The monomer–dimer gas on the stacked Shastry–Sutherland lattice with two types of bond

The infinite stacked Shastry–Sutherland lattice has sites A, B, C and D in each cell (r₁,r₂,r₃). With a bare letter meaning cell 0, the bonds of type 1 are the translates of A–B, A–B(1,0,0), A–C, A–C(0,−1,0), A–D(1,−1,0), B–C, B–D, B–D(0,−1,0), C–D and C–D(1,0,0); those of type 2 are the translates of A–A(0,0,1), B–B(0,0,1), C–C(0,0,1) and D–D(0,0,1). Dimers cover bonds, no two sharing a site, with activity 2z on type 1 and z on type 2, where z = 1/2. Bound the pressure p = lim (ln Z)/N per site.

Bounds are rounded outwards (lower ones down, upper ones up). Gaps and percentages come from the printed numbers.

By Heilmann–Lieb the matching polynomial's roots are real, with squares x ≤ 4×11 = 44, as a path continues along bonds of total weight at most 11. So p is the mean of g(x) = ½ ln(1 + (1/2)x), whose derivatives alternate in sign. By Godsil, ⟨xᵏ⟩ counts closed walks of length 2k on the tree of self-avoiding paths, each outward step weighted by its activity over z.

From any site, the paths of 1, 2, … steps weigh 12, 122, 1194, 11570, 111218, and the closed walks of 2, 4, … steps 12, 12² + 5×2×10 + 2×11 = 266, 12³ + 2×12×122 + 5×2×10² + 2×11² + 1194 = 7092, then 207142 and 6390652.
With four rings of 3 bonds per cell, of total weight 32, the mean first departs from that on the tree of all non-reversing paths at k = 3: 7140 − 6×32/4 = 7092.

For k = 0, 1, …, the moments mₖ = ⟨xᵏ⟩ begin 1, 12, 266, 7092, 207142, 6390652, 204509828, 6718356664. The means of (44 − x)xᵏ begin 32, 262, 4612, 104906, 2723596, 76678860.

A Gauss, Radau or Lobatto rule replaces the spectrum by a few weighted nodes with the same moments up to order K, fixing none, one or both ends of x's range as nodes. The others are the roots of a polynomial that is orthogonal under the weight which vanishes at those ends. The rule integrates a Hermite interpolant of g, whose remainder has one sign, so rules with a node at 0 give lower bounds and the others upper bounds.
K = 1: Lobatto gives (8/11) g(0) + (3/11) g(44), so p ≥ 0.427.
   Gauss gives g(12), so p ≤ 0.973.
K = 2: Radau gives (61/133) g(0) + (72/133) g(133/6), so p ≥ 0.674.
   Radau gives (512/573) g(131/16) + (61/573) g(44) ≈ 0.7274 + 0.1669, so p ≤ 0.895.
K = 3: Lobatto gives 0.3890 g(0) + 0.5638 g(2306/131) + 0.04715 g(44) ≈ 0 + 0.643 + 0.074, so p ≥ 0.717.
   Gauss, from the roots of 61x² − 1950x + 7174, gives 0.6696 g(4.242) + 0.3304 g(27.73) ≈ 0.381 + 0.446, so p ≤ 0.827.
K = 4: Radau, from the roots of 3587x² − 149808x + 1200827, gives 0.29752 g(0) + 0.48385 g(10.82) + 0.21863 g(30.95) ≈ 0 + 0.449 + 0.306, so p ≥ 0.755.
   Radau, from the roots of 19735x² − 537162x + 1553707, gives 0.5995 g(3.290) + 0.3783 g(23.93) + 0.02216 g(44) ≈ 0.2916 + 0.4847 + 0.0347, so p ≤ 0.811.
K = 5: Lobatto, from the roots of x² − 36.969x + 250.36, gives 0.2667 g(0) + 0.4569 g(8.929) + 0.26573 g(28.040) + 0.01066 g(44) ≈ 0 + 0.3880 + 0.3600 + 0.0167, so p ≥ 0.764.
   Gauss, from the roots of 357273x³ − 18390440x² + 230506833x − 408005072, gives 0.4864 g(2.111) + 0.3599 g(16.42) + 0.1537 g(32.94) ≈ 0.175 + 0.400 + 0.220, so p ≤ 0.795.

Gaps are relative to the last row's midpoint, p ≈ 0.782, and K = 9 is skipped.
K | p ≥ | p ≤ | gap/p
6 | 0.774 | 0.791 | 2.2%
7 | 0.7764 | 0.7857 | 1.2%
8 | 0.7791 | 0.7844 | 0.68%
10 | 0.7807 | 0.7826 | 0.24%
These rules and 10 exact moments took 2 s. The Mayer series begins 3 − 133/8 + 591/4 − 103571/64 ≈ −1484, with growing terms. Over a range of z, K = 8 gives:
z | p ≥ | p ≤
1/8 | 0.382363 | 0.382462
1/4 | 0.56273 | 0.56371
1/2 | 0.7791 | 0.7844
1 | 1.023 | 1.041
2 | 1.285 | 1.328
5 | 1.648 | 1.743

The covered share of the sites is ρ = ⟨zx/(1 + zx)⟩. Its derivatives in x alternate too, and the rules without the top node are Padé approximants. These are the first few.
ρ ≤ 12z/(1 + 12z) ≤ 0.8572
ρ ≥ 72z/(6 + 133z) ≥ 0.4965
ρ ≤ (732z + 7174z²)/(61 + 1950z + 7174z²) ≤ 0.7633
ρ ≥ (43044z + 843554z²)/(3587 + 149808z + 1200827z²) ≥ 0.6137
K = 10 gives 0.6749 ≤ ρ ≤ 0.6837. The Bethe approximation, which ignores rings, gives p ≈ 0.7834, and that lies 0.10% of p above the upper bound.